Weighted cluster bounds for the extended Hubbard model on a chain with triangles and four sites per cell at n = 1

Spin-½ electrons move on an infinite one-dimensional lattice with sites A, B, C and D in each cell. Each cell's bonds, with the far end's cell offset in brackets, are of five types:
  α: A–C, A–D
  β: B–C, B–D
  γ: C–D
  δ: A–C(1), D–A(1)
  ζ: D–C(1)
Coordination numbers are 4 for A, 2 for B, and 5 for C and D.

  H = Σ_bonds [−t T_ij + V q_i q_j] + Σ_sites (U/2) q_i²,

with T_ij = Σ_σ (c†_iσ c_jσ + h.c.) and q_i = n_i − 1. Here t = 1, V = 3 and U = 3. There is n = 1 electron per site, and e is the ground-state energy per site. How well do clusters of 2 to 8 sites bound e from below?

Bounds are rounded outwards (lower ones down, upper ones up), and levels are rounded down unless marked “about”. Unless stated otherwise, gaps and percentages come from the printed numbers.

Single bonds. Sharing each site's terms equally among its bonds writes H as a sum of two-site operators h.
  α, 2 per cell (1 = A, 2 = C): h = −T_12 + 3 q_1 q_2 + 0.375 q_1² + 0.3 q_2². With N = 0 to 4 electrons the lowest levels are 3.675, −0.6633, −3.4759, −0.6633 and 3.675.
  β, 2 per cell (1 = B, 2 = C): h = −T_12 + 3 q_1 q_2 + 0.75 q_1² + 0.3 q_2². The levels are 4.05, −0.5, −3.2, −0.5 and 4.05.
  γ, 1 per cell (1 = C, 2 = D): h = −T_12 + 3 q_1 q_2 + 0.3(q_1² + q_2²). The levels are 3.6, −0.7, −1.2 − 0.4√34 ≥ −3.5324, −0.7 and 3.6.
  δ, 2 per cell (1 = A, 2 = C): the same h as α.
  ζ, 1 per cell (1 = D, 2 = C): the same h as γ.
The minima add, so e ≥ [2 × (−3.4759) + 2 × (−3.2) − 3.5324 + 2 × (−3.4759) − 3.5324]/4 = −6.8421.

Upper bounds come from trial states. Uncorrelated sites, filled at random so as to minimize just the on-site terms, have energy 0. A Hartree–Fock state with no appreciable local spins and about equal densities on equivalent sites gives e ≤ −2.0760. Matrix-product states of bond dimension 16, 40 and 100 give e ≤ −2.0883, −2.0909 and −2.0912. A gap is the distance from a lower bound to −2.0912, relative to the energy 2.0912 gained over the uncorrelated sites.

Anderson's clusters. Averaging a ground state over the lattice's symmetries keeps its energy and gives equivalent terms equal means. The equivalent sites are C ~ D. So if a cluster operator h has the same total coefficient, for each type of term, as one cell of H − μ Σ q_i, then 4e = ⟨h⟩, which is at least the lowest level λ of h over all sectors of particle number and Sᶻ. Each bound has its own best μ, and a cluster's means refer to a mixture of the lowest states of h with the right density. Several clusters (I, II, …) may share h, and then their λ add. In equal sharing, each of them counts once for every symmetric copy that it has per cell. The table gives the lower bound on e when each total is shared equally, and when the shares are optimized. Sites are named by position, so B1 is site B of cell 1.
row | sites | shape | bonds | largest sector | equal weights | optimized | gap | seconds
(a) | A0 D0 C1; B0 C0 D0 | triangle; triangle | 1α 1δ 1ζ; 2β 1γ | 9 | −3.0379 | −3.0336 | 45% | 0.1
(b) | A0 C0 D0 C1; A0 B0 C0 D0 | two triangles; two triangles | 2α 1γ 1δ 1ζ; 2α 2β 1γ | 36 | −3.7297 | −2.5795 | 23% | 0.4
(c) | A0 B0 C0 D0 C1 | three triangles | 2α 2β 1γ 1δ 1ζ | 100 | −2.7170 | −2.4953 | 19% | 0.2
(d) | D0 A1 B1 C1 D1 C2 | four triangles | 2α 2β 1γ 2δ 2ζ | 400 | −2.1891 | −2.1840 | 4.4% | 0.4
(e) | A0 B0 C0 D0 A1 C1 D1 | five triangles | 4α 2β 2γ 2δ 1ζ | 1225 | −2.5599 | −2.2320 | 6.7% | 3
(f) | A0 D0 A1 B1 C1 D1 C2 | five triangles | 3α 2β 1γ 3δ 2ζ | 1225 | −2.3743 | −2.1495 | 2.8% | 3
(g) | A0 B0 C0 D0 A1 B1 C1 D1 | six triangles | 4α 4β 2γ 2δ 1ζ | 4900 | −2.4016 | −2.2091 | 5.6% | 9
(h) | A0 D0 A1 B1 C1 D1 A2 C2 | six triangles | 4α 2β 1γ 4δ 2ζ | 4900 | −2.3341 | −2.1356 | 2.1% | 9
With equal weights (b), (e), (f), (g) and (h) each lose to some smaller cluster. Optimized, (d) with 6 sites beats every equal-weight row.

Number the sites as listed, from 1. Row (a) has bonds α 12, δ 13, ζ 23 in I and β 12 13, γ 23 in II. Its optimized weights, at μ = 0.16, round to
  h on I = −2 T_12 − 2 T_13 − T_23 + 1.5 q_1² + 0.89 q_2² + 0.9 q_3² + 6 q_1 q_2 + 6 q_1 q_3 + 3 q_2 q_3 − 0.16 q_1 − 0.27 q_2 − 0.26 q_3.
  h on II = −2(T_12 + T_13)/2 − T_23 + 1.5 q_1² + 1.21(q_2² + q_3²)/2 + 6(q_1 q_2 + q_1 q_3)/2 + 3 q_2 q_3 − 0.16 q_1 + 0.21(q_2 + q_3)/2.
With 0, 1, 2, … electrons the lowest levels are about 18.98, 3.48, −8.038, −8.038, −8.037, 2.93, 17.60 on I; 11.66, 2.66, −3.62, −4.096, −1.95, 3.60, 11.76 on II. The proved minima give e ≥ [−8.0380 − 4.0964]/4 = −3.0336.

Row (c) has bonds α 13 14, β 23 24, γ 34, δ 15, ζ 45. Its optimized weights, at μ = 0.34, round to
  h = −1.15 T_13 − 0.85 T_14 − 1.04 T_23 − 0.96 T_24 − T_34 − 2 T_15 − T_45 + 1.5 q_1² + 1.5 q_2² + 0.05 q_3² + 0.59 q_4² + 2.36 q_5² + 1.39 q_1 q_3 + 4.61 q_1 q_4 + 2.65 q_2 q_3 + 3.35 q_2 q_4 + 3 q_3 q_4 + 6 q_1 q_5 + 3 q_4 q_5 − 0.34 q_1 − 0.34 q_2 − 0.14 q_3 − 0.42 q_4 − 0.12 q_5.
The levels are about 31.36, 14.84, 0.96, −5.85, −9.976, −9.982, −9.11, −6.09, 0.73, 13.92, 28.64. The proved minimum gives e ≥ −9.9822/4 ≥ −2.4956. A separate certificate, not shown, has less rounded coefficients, and its own minimum over all particle numbers gives −2.4953.

Row (d) has bonds α 24 25, β 34 35, γ 45, δ 12 26, ζ 14 56. In its certificate, at μ = 0.71, h is the sum over rows of the coefficient times the average of the operators.
operators | equal share | mean at equal shares (uncertified) | optimized coefficient, rounded
q_i² on C and D, total 3:
  q_1², q_6² | 1/2 | 0.62 | 1.31
  q_4², q_5² | 1/2 | 0.68 | 1.69
q_i on C and D, total −1.42:
  q_1, q_6 | 1/2 | −0.23 | −0.63
  q_4, q_5 | 1/2 | −0.45 | −0.79
The terms that leave no choice add −2(T_24 + T_25)/2 − 2(T_34 + T_35)/2 − T_45 − 2(T_12 + T_26)/2 − (T_14 + T_56)/2 + 1.5 q_2² + 1.5 q_3² + 6(q_2 q_4 + q_2 q_5)/2 + 6(q_3 q_4 + q_3 q_5)/2 + 3 q_4 q_5 + 6(q_1 q_2 + q_2 q_6)/2 + 3(q_1 q_4 + q_5 q_6)/2 − 0.71 q_2 − 0.71 q_3.
The levels are about 32.84, 17.48, 4.94, −3.04, −8.735, −8.736, −8.737, −8.68, −8.09, −3.87, 2.95, 13.60, 27.16. The proved minimum gives e ≥ −8.7371/4 ≥ −2.1843. A separate certificate with less rounded coefficients gives −2.1840. Equal weights let ⟨q_1⟩ exceed ⟨q_4⟩ by 0.22, and the optimum brings both to about −0.51.

Reweighting (d) gains 0.0051, or 5.2% of its gap at equal weights. By the unrounded bounds of separate runs, reweighting only q_i gives 80% of that gain and only q_i² gives 48%.

The gap 0.0928 of (d) splits among the terms of H by the difference of their uncertified means:
term | coefficient per site | mean in the bound | in the best trial state | part of the gap
T_ij on α bonds | −0.5 | 0.4635 | 0.4265 | 0.0185
T_ij on β bonds | −0.5 | 1.1736 | 1.0347 | 0.0695
T_ij on γ bonds | −0.25 | 0.4594 | 0.4081 | 0.0128
T_ij on δ bonds | −0.5 | 0.7698 | 0.4572 | 0.1563
T_ij on ζ bonds | −0.25 | 0.5166 | 0.1645 | 0.0880
q_i² on A | 0.375 | 0.7694 | 0.8766 | 0.0402
q_i² on B | 0.375 | 0.5966 | 0.7034 | 0.0401
q_i² on C and D | 0.75 | 0.6832 | 0.7914 | 0.0812
q_i q_j on α bonds | 1.5 | −0.4206 | −0.6839 | −0.3950
q_i q_j on β bonds | 1.5 | −0.4337 | −0.6246 | −0.2864
q_i q_j on γ bonds | 0.75 | 0.2231 | 0.5476 | 0.2434
q_i q_j on δ bonds | 1.5 | −0.5456 | −0.6918 | −0.2193
q_i q_j on ζ bonds | 0.75 | 0.2283 | 0.5529 | 0.2435

Result: −2.1356 ≤ e ≤ −2.0912, a gap of 2.1%. The lower bound comes from row (h), by a separate certificate that is not shown.